A moment hierarchy for spins 1/2 on a ring of 36

All 36 sites have spin s = 1/2. H = Σ J Sᵢ·Sⱼ over 36 bonds:
J = 1 on the path 1–2–…–36, 1–36
It has 6.9×10¹⁰ states and 72 site symmetries. Enclose its ground-state energy E₀.

Bounds are rounded outwards (lower ones down, upper ones up). Gaps and percentages come from the printed bounds.

Luttinger–Tisza. The matrix J has det(x − J) = x²(x + 2)(x + 1)²(x − 1)²(x − 2)(x² − 3)²(x³ − 3x + 1)²(x³ − 3x − 1)²(x⁶ − 6x⁴ + 9x² − 3)². Its lowest eigenvalue is −2, so J + μ ⪰ 0 for μ = 2. Then H + ½Σ μSᵢ² is a sum of squares, and E₀ ≥ −½Σ μ s(s+1) = −½(36×2×0.75) ≥ −27.000. With s² instead, unentangled states have ⟨H⟩ ≥ −9.000.

Or split H into solvable pieces and their symmetry images, and add up the minima. S(A) sums the spins on the sites A:
  0.5 S₁·S(2,36) ≥ −0.5×(1/2)×(1 + 1) = −0.5 [36 images]
Pairs in several pieces get their full J: 2×0.5 = 1 on 1–2 (and pairs equivalent by symmetry). So E₀ ≥ −36×0.5 = −18. Luttinger–Tisza's optimum would make 0.5 S₁·S(2,36) ≈ −0.75, below its minimum.

Singlets on 1–36, 2–3, 4–5, 6–7, 8–9, 10–11, 12–13, 14–15, 16–17, 18–19, 20–21, 22–23, 24–25, 26–27, 28–29, 30–31, 32–33, 34–35 give E₀ ≤ −18×0.75 = −13.5.

Matrix-product states of spin 0 keeping 10, 30 and 100 multiplets (2 s) certify E₀ ≤ −15.965, −15.9761 and −15.9762. From below, minimize ⟨H⟩ over moments that obey ⟨O†O⟩ ≥ 0 for O in a growing span of operators, and two commutator conditions that any ground state meets. Quadratics are Sᵢ·Sⱼ, Sᵢ×Sⱼ and the symmetric traceless tensors SᵢᵃSⱼᵇ. Gaps are relative to the best trial energy, −15.9762:
  the identity and the 36 spins, which is Luttinger–Tisza with the best μ (18 moments, <0.1 s): E₀ ≥ −27.000, gap 69%
  + quadratics on the 36 bonds (69 moments, 0.2 s): E₀ ≥ −16.154, gap 1.1%
  + quadratics on 72 pairs within distance 2 (165 moments, 0.3 s): E₀ ≥ −16.152, gap 1.1%
  + quadratics on 324 pairs within distance 9 (1742 moments, 14 s): E₀ ≥ −16.034, gap 0.36%
  + ⟨[H, Sᵢ·Sⱼ×Sₖ]⟩ = 0 on connected sites (1742 moments, 9 s): no gain at this precision
  + ⟨[O†, [H, O]]⟩ ≥ 0 on bonds (1742 moments, 9 s): E₀ ≥ −16.027, gap 0.32%
  + Sᵢ(Sⱼ·Sₖ) and Sᵢ·Sⱼ×Sₖ on connected sites (1938 moments, 14 s): E₀ ≥ −15.9847, gap 0.053%
So −0.44402 ≤ E₀/36 ≤ −0.44378. Entanglement gains at least −9 + 15.9762 = 6.9762, and the enclosure's width, 0.0085, is 0.12% of that.

The quadratics gain 10.966 in reaching −16.034. That bound falls to −16.053 (under 1% of the gain lost) without Sᵢ·Sⱼ, falls to −16.171 (1% of the gain lost) without Sᵢ×Sⱼ and falls to −16.046 (under 1% of the gain lost) without the tensors.

Uncertified mean ⟨Sᵢ·Sⱼ⟩ in the last relaxation (trial state in brackets), for 360 of the 630 pairs:
  distance 1: −0.444 (−0.444) on 36 pairs like 1–2
  distance 2: 0.180 (0.183) on 36 pairs like 1–3
  distance 3: −0.148 (−0.152) on 36 pairs like 1–4
  distance 4: 0.102 (0.106) on 36 pairs like 1–5
  distance 5: −0.091 (−0.095) on 36 pairs like 1–6
  distance 6: 0.072 (0.076) on 36 pairs like 1–7
  distance 7: −0.068 (−0.071) on 36 pairs like 1–8
  distance 8: 0.058 (0.061) on 36 pairs like 1–9
  distance 9: −0.056 (−0.059) on 36 pairs like 1–10
  distance 10: 0.050 (0.052) on 36 pairs like 1–11
The pieces' gap of 13% arises as the trial state's unrounded correlations give 0.5 S₁·S(2,36) ≈ −0.44 against −0.5.

With ⟨H⟩ at most the trial energy, quadratics and commutators certify that in any ground state ⟨Sᵢ·Sⱼ⟩, averaged over the 36 pairs like 1–3, is in [0.174, 0.205], out of [−0.75, 0.25]. Likewise S(S+1) ≤ 1.7, so the total spin is 0. As no loop is frustrated, Lieb–Mattis agrees.